Random isotopes in a harmonic honeycomb lattice with second neighbours: the zero-point energy

Atoms of mass 1 on the infinite honeycomb lattice with second neighbours (short bonds to first and long bonds to second neighbours) have one displacement x each. A site has 3 short bonds and 6 long bonds. A bond costs ½K(x_i − x_j)², with K = 2 (short) and 1 (long). Independently, with probability 1/4, each atom has its mass multiplied by 4.
Bound the quantum ground-state energy per atom, e, with ħ = 1.

Bounds and ranges, including those in percent, are rounded outwards (lower ends down, upper ends up). Gaps and other percentages come from the printed bounds.

Let ξ = 1 or 1/4 be the factor on an atom's inverse mass, so that ξ_k = ⟨ξᵏ⟩ = 13/16, 49/64, 193/256, 769/1024, 3073/4096. With D the force-constant matrix in mass-weighted coordinates, e = ½ tr √D per atom. This is 1.689314 to 1.689334 if every ξ = 1, and 0.844657 to 0.844667 if every ξ = 1/4. It is jointly concave in the ξ's and, as a trace norm, jointly convex in their square roots. By Jensen's inequality, the uniform crystal with ξ = 13/16 gives e ≤ 1.52275, and that with ξ = 49/64 = ⟨√ξ⟩² gives e ≥ 1.47815. The latter is also the energy of two pure domains, up to rounding.

At most μ₀ = 1 mode per atom can have ω > 0. The moments μ_k = tr Dᵏ per atom are sums over closed walks on the atoms. Staying has the weight 12/m, and stepping along a bond −K/m. Using one atom j times brings a factor ξ_j:
μ₁ = 12ξ₁ = 39/4
μ₂ = 144ξ₂ + 18ξ₁² = 15633/128
μ₃ = 1728ξ₃ + 648ξ₁ξ₂ − 84ξ₁³ = 1700655/1024
μ₄ = 20736ξ₄ + 10368ξ₁ξ₃ + 5238ξ₂² − 3492ξ₁²ξ₂ + 456ξ₁⁴ ≈ 23427.33
μ₅ = 248832ξ₅ + 155520ξ₁ξ₄ + 158760ξ₂ξ₃ − 44280ξ₁²ξ₃ − 45420ξ₁ξ₂² + 22080ξ₁³ξ₂ − 2820ξ₁⁵ ≈ 337614.6

Now 2e sums ω over the modes, and μ_k sums ω²ᵏ. By Hölder's inequality, e ≤ ½√(μ₀μ₁) ≤ 1.5613 and e ≥ ½√(μ₁³/μ₂) ≥ 1.3774. Polynomials that are nonnegative for ω ≥ 0 and have no odd power beyond ω, summed over the modes, do better:
(ω − 2)²(ω − 4)²(ω² + 12ω + 44) = ω⁶ − 48ω⁴ + 1200ω² − 3456ω + 2816 ≥ 0, so 6912e ≤ 2816μ₀ + 1200μ₁ − 48μ₂ + μ₃, or e ≤ 1.4923.
ω(ω − 3)²(ω − 4)²(61ω³ + 854ω² + 4309ω + 8232) = 61ω⁸ − 3194ω⁶ + 64621ω⁴ − 762480ω² + 1185408ω ≥ 0, so 2370816e ≥ 762480μ₁ − 64621μ₂ + 3194μ₃ − 61μ₄, or e ≥ 1.4414.

Such polynomials with n double roots need the moments up to μ_2n, and the best roots are Gauss nodes. The moments are exact, from an expansion in the fluctuations of ξ with the listed number of terms.
n | μ_2n/μ_(2n−1) | terms | e ≥ | e ≤ | gap/upper bound | seconds from n − 1 to n
2 | 14.1 | 897 | 1.452 | 1.490 | 2.6% | 0.006
3 | 14.6 | 9560 | 1.4712 | 1.4833 | 0.82% | 0.02
4 | 14.9 | 90970 | 1.4758 | 1.4816 | 0.39% | 0.2
5 | 15.1 | 825074 | 1.47758 | 1.48075 | 0.21% | 3
The moments haven't caught up with the lower bound from uniform crystals, and 1.47815 ≤ e ≤ 1.48075.

The random mixture lies at most 0.18% above two pure domains. At other probabilities, with n = 4 or the domains for the lower bound:
probability | μ₁ | μ₂ | e ≥ | e ≤ | excess over domains
0.1 | 11.1 | 145.90125 | 1.60484 (domains) | 1.60690 | at most 0.13%
0.5 | 7.5 | 83.53125 | 1.2669 (domains) | 1.2712 | at most 0.34%
0.75 | 5.25 | 46.195 | 1.0558 (domains) | 1.0593 | at most 0.33%
0.9 | 3.9 | 24.40125 | 0.92912 (domains) | 0.93165 | at most 0.28%